Sturmian bounds for H₁₃¹²⁺ as a centred hexagonal prism

Nucleus 1 (charge 1) is at (0,0,0); nuclei 2–7 (charge 1) are at height z = 1.2, 2 from the z axis, at azimuths 0°, 60°, …, 300°; nuclei 8–13 (charge 1) are at height z = −1.2, 2 from the z axis, at azimuths 0°, 60°, …, 300°. They are held fixed. An electron in ℝ³, at distances r₁, …, r₁₃ from them, has H = −½Δ − 1/r₁ − … − 1/r₁₃ in atomic units. We enclose its ground energy E.

Bounds are rounded outwards (lower ones down, upper ones up), and the ratios Mv/v up for E's lower bound and down for its upper one. Gaps and percentages of −E come from the printed bounds.

The point group D₆h makes the sites within {2–13} equivalent. The table gives the distances Rᵢⱼ, the potential of the other charges Zⱼ, and ⟨H⟩ (rounded up) in each nucleus's own 1s orbital. Distances, overlaps and matrices are shown rounded, but used unrounded.
site | to 1 | to 2–13 | Σ Zⱼ/Rᵢⱼ | 1s energy
1 | – | 2.33 (×12) | 5.14 | −5.48
2 | 2.33 | 2 (×2), 2.4, 3.12 (×2), 3.46 (×2), 4, 4.21 (×2), 4.66 | 4.00 | −4.41
Site 1 gives E ≤ −5.48, and merging all 13 units of charge gives E ≥ −84.5.

In the inner product of −½Δ + k²/2, k/rᵢ = Σₙ Pᵢₙ/n, where Pᵢₙ projects on the n² Sturmians of shell n about site i (hydrogen orbitals, all with exponent k). So H ≥ −k²/2 exactly when K = Σ ZᵢPᵢₙ/n is at most k (Birman–Schwinger). Past shell N, replacing 1/n by 1/(N+1) raises K and gives a lower bound on E, while replacing it by 0 gives an upper bound. As Σₙ Pᵢₙ = 1, either leaves a finite matrix.

For N = 1, K ≤ 6.5 + ½Σ ZᵢPᵢ₁, and that sum's nonzero eigenvalues are those of Mᵢⱼ = S(Rᵢⱼ)Zⱼ, with the overlap S(R) = (1+kR)e^(−kR). For a positive v, the top one lies between the least and greatest (Mv)ᵢ/vᵢ (Collatz–Wielandt). At k = 7.1, S(2) = 1.0×10⁻⁵ and the rest are under 0.0005. With v = 1 the greatest ratio is 1.001. So K ≤ 6.5 + 1.001/2 ≤ 7.1, and E ≥ −25.205.
For the upper bound, K ≥ Σ ZᵢPᵢ₁. At k = 1.65, S(2) = 0.159, S(2.33) = 0.103, S(2.4) = 0.095, S(3.12) = 0.036, S(3.46) = 0.022, S(4) = 0.010, S(4.21) = 0.0076 and S(4.66) = 0.0040. Here are M, with its columns summed over equivalent sites, and a v:
M | 1 | 2–13 | v | Mv/v
1 | 1 | 1.240 | 1 | 2.240
2 | 0.103 | 1.557 | 1 | 1.659
So K reaches 1.659 ≥ 1.65, and E ≤ −1.36125.

More shells, with k tuned, give these bounds in interval arithmetic. Only functions invariant under D₆h are needed, as the ground state is positive.
N | functions | tail 13/(N+1) | lower | upper | gap/(−E) | time
1 | 2 | 13/2 | −24.6 | −1.4 | 414% | 20 ms
2 | 6 | 13/3 | −12.6 | −2.2 | 185% | 20 ms
3 | 14 | 13/4 | −8.05 | −3.21 | 86% | 20 ms
4 | 26 | 13/5 | −6.21 | −4.09 | 38% | 20 ms
6 | 68 | 13/7 | −5.66 | −5.37 | 5.2% | 20 ms
8 | 142 | 13/9 | −5.623 | −5.590 | 0.59% | 40 ms
12 | 418 | 1 | −5.6130 | −5.6049 | 0.14% | 0.2 s
16 | 924 | 13/17 | −5.6113 | −5.6080 | 0.059% | 1.1 s
20 | 1728 | 13/21 | −5.6107 | −5.6089 | 0.032% | 4.8 s
From N = 12 to 20 the gap falls like N^−2.9. The upper bound passes site 1's −5.48 by N = 8. An uncertified Ritz calculation in 559 Gaussians gives −5.6099.

A cut only misprices the weight beyond it. Here, uncertified, are the N = 20 trial state's weights ⟨Pᵢₙ⟩ in percent, the Gaussians' ⟨1/rᵢ⟩ = −∂E/∂Zᵢ, and the same derivative of the N = 2 lower bound.
site | n=1 | 2 | 3 | 4 | 5 | 6 | 7 | n>7 | ⟨1/rᵢ⟩ | at N=2
1 | 32.0 | 36.4 | 21.0 | 8.2 | 1.8 | 0.2 | 0.2 | 0.2 | 1.12 | 1.97
2 | 0.8 | 3.5 | 11.0 | 23.3 | 29.9 | 21.2 | 7.5 | 2.8 | 0.430 | 1.92
So ⟨−½Δ⟩ ≈ −5.610 + 1.12 + 12×0.430 ≈ 0.67. Cutting only some sites from 12 shells to 2 drops the lower bound from −5.613 to −12.51 for {2–13} (123% of −E) and −5.637 for {1} (0.43%).

Taking one nucleus away, with the others fixed, releases its repulsion less the rise in E:
removed | N | new E | repulsion lost | net energy released
1 | 16 | [−4.7388, −4.7354] | [5.1449, 5.1450] | [4.2696, 4.2749]
2 | 7 | [−5.227, −5.169] | [4.0019, 4.0020] | [3.560, 3.621]
Losing nucleus 1 provably releases most among these.